Two-sided bounds on the ionization energies of diphosphorus

Diphosphorus, P₂, has a bond of 1.89 Å along z. Ĥ is the Coulomb Hamiltonian of 10 electrons (20 more are frozen) in 8 orbitals: 4σg² 4σu² 5σg² 2πu⁴ of Hartree–Fock (RHF) in cc-pVTZ, and the 3 virtual combinations closest to the STO-3G space. Its rounded integrals define a finite-basis problem, not the continuum one. Energies are in eV, with totals counted from E(RHF) = −681.490 Eh. The Fock levels are 4σg −24.52, 4σu −16.47, 5σg −11.06, 2πu −10.08, 2πg 3.35 and 5σu 12.92. Percentages are uncertified weights of vectors in excitations i → a of the RHF determinant (only the largest are listed).

ψ is the lowest of 176 ¹Ag states (in D₂h). Bound the vertical ionization energies I₁ ≤ I₂ ≤ …, counted within each symmetry, to ²B₃u, ²Ag and ²B₁u states of P₂⁺ in the same orbitals, with trial spaces of up to n + 1 holes and n particles (1h, 2h1p, …) and sharp floors under higher levels. Bounds are rounded outwards. Widths are taken from the printed bounds; other table entries, intermediate steps and diagnostics use unrounded values.

As exceptions, the intervals for I + ε and comparisons between bounds come from the printed numbers. In the tables, the Ritz value θ₁ is an upper bound, and so is rounded up.

A converged Temple bound fixes ψ's energy at −2.3647. Counted from there, Ritz values θ_j are upper bounds on I_j. Let W be the Gram matrix of their residuals, with W₁₁ = σ₁². Let β_m be level m + 1, rounded down after an untimed diagonalization and proved by a Cholesky factorization, so that I_(m+1) ≥ β_m. If θ_m < β_m, the eigenvalues of the m×m matrix θ_j δ_jk − W_jk/√((β_m − θ_j)(β_m − θ_k)) are lower bounds on I₁ to I_m (Lehmann; Temple for m = 1).

²B₃u has 294 states, beginning with 92% 2πu hole, 57% 5σg² 2πu → 2πg², 88% 2πu³ → 2πg² and 57% 4σu 5σg → 2πg, and β₁ = 20.77, β₂ = 21.56 and β₃ = 22.05. The bare 2πu hole has θ = 10.080 + 2.365, and 8.4% of its variance is from 2h1p terms; its largest part is 26% 5σg 2πu² → 2πg 5σu. At 4h3p, θ₁ = 10.492, θ₂ = 20.966, W₁₁ = 3.836, W₂₂ = 6.675 and |W₁₂| = 0.002960. Temple gives I₁ ≥ 10.492 − 3.836/(20.77 − 10.492) ≈ 10.11. For m = 2 the diagonal is 10.492 − 3.836/11.068 = 10.15 and 20.966 − 6.675/0.594 = 9.73, and the coupling 0.002960/√(11.068×0.594) = 0.00115, so I₁ ≥ 9.72 and I₂ ≥ 10.14.
space | size | ms | θ₁ | σ₁ | I₁ ≥ (m = 1) | I₁ ≥ (m = 2) | I₁ ≥ (m = 3) | I₂ without β₁
1h | 1 | 0.6 | 12.45 | 7.62 | 5.46 | – | – | –
2h1p | 7 | 0.6 | 12.24 | 7.46 | 5.71 | – | – | ≤ 23.90
3h2p | 64 | 0.9 | 10.54 | 2.36 | 9.98 | – | – | ≤ 21.76
4h3p | 159 | 2 | 10.50 | 1.96 | 10.11 | 9.72 | −7.70 | [10.18, 20.97]
5h4p | 255 | 4 | 10.4157 | 0.323 | 10.4055 | 10.4062 | 10.4066 | [20.08, 20.80]
6h5p | 288 | 5 | 10.4144 | 0.111 | 10.4131 | 10.4132 | 10.4132 | [20.747, 20.775]
At 4h3p, m = 3 is 47 times looser than Temple.

²Ag has 308 states, beginning with 88% 5σg hole, 39% 4σu 2πu → 2πg, 64% 5σg 2πu² → 2πg² and 79% 5σg 2πu² → 2πg², and β₁ = 19.01, β₂ = 20.25 and β₃ = 20.38. The bare 5σg hole has θ = 11.060 + 2.365, and 28% of its variance is from 2h1p terms; its largest part is 34% 5σg 2πu² → 2πg². At 2h1p, Temple gives I₁ ≥ 12.418 − 7.192²/(19.01 − 12.418) ≈ 4.57.
space | size | ms | θ₁ | σ₁ | I₁ ≥ (m = 1) | I₁ ≥ (m = 2) | I₁ ≥ (m = 3)
1h | 2 | 0.7 | 13.43 | 9.15 | −1.57 | – | –
2h1p | 10 | 0.6 | 12.42 | 7.19 | 4.57 | – | –
3h2p | 70 | 1 | 10.81 | 3.70 | 9.13 | −32.54 | –
4h3p | 166 | 3 | 10.61 | 2.10 | 10.07 | 10.10 | –
5h4p | 266 | 6 | 10.513 | 0.922 | 10.412 | 10.423 | 10.419
6h5p | 300 | 7 | 10.4996 | 0.192 | 10.4952 | 10.4957 | 10.4956
At 3h2p, m = 2 is 26 times looser than Temple.

²B₁u has 308 states, beginning with 45% 4σu hole, 57% 5σg 2πu → 2πg, 93% 5σg 2πu → 2πg and 93% 5σg 2πu → 2πg, and β₁ = 16.02, β₂ = 16.15 and β₃ = 16.47. The bare 4σu hole has θ = 16.472 + 2.365, and 35% of its variance is from 2h1p terms; its largest part is 27% 4σu 2πu² → 2πg². At 4h3p, Temple gives I₁ ≥ 14.105 − 2.105²/(16.02 − 14.105) ≈ 11.79.
space | size | ms | θ₁ | σ₁ | I₁ ≥ (m = 1) | I₁ ≥ (m = 2) | I₁ ≥ (m = 3)
1h | 1 | 0.8 | 18.84 | 10.2 | – | – | –
2h1p | 16 | 1 | 15.95 | 7.26 | −709 | – | –
3h2p | 59 | 1 | 14.74 | 4.76 | −2.89 | – | –
4h3p | 168 | 3 | 14.11 | 2.11 | 11.79 | −52.19 | 2.98
5h4p | 262 | 6 | 14.03 | 1.04 | 13.48 | 7.61 | 13.25
6h5p | 302 | 6 | 14.0075 | 0.146 | 13.9968 | 13.9971 | 13.9986
At 4h3p, m = 2 is 29 times looser than Temple.

The best bounds, including those from β, compare with Koopmans' theorem (ε is the Fock level, as rounded) as follows, for the distinct tabulated levels enclosed to within 2 eV:
state | largest part | I | width/I | Koopmans' −ε | I + ε
1 ²B₃u | 92% 2πu hole | [10.4132, 10.4144] | 0.012% | 10.08 | [0.3332, 0.3344]
1 ²Ag | 88% 5σg hole | [10.4957, 10.4996] | 0.037% | 11.06 | [−0.5643, −0.5604]
1 ²B₁u | 45% 4σu hole | [13.9986, 14.0075] | 0.064% | – | –
2 ²B₃u | 57% 5σg² 2πu → 2πg² | [20.77, 20.775] | 0.024% | – | –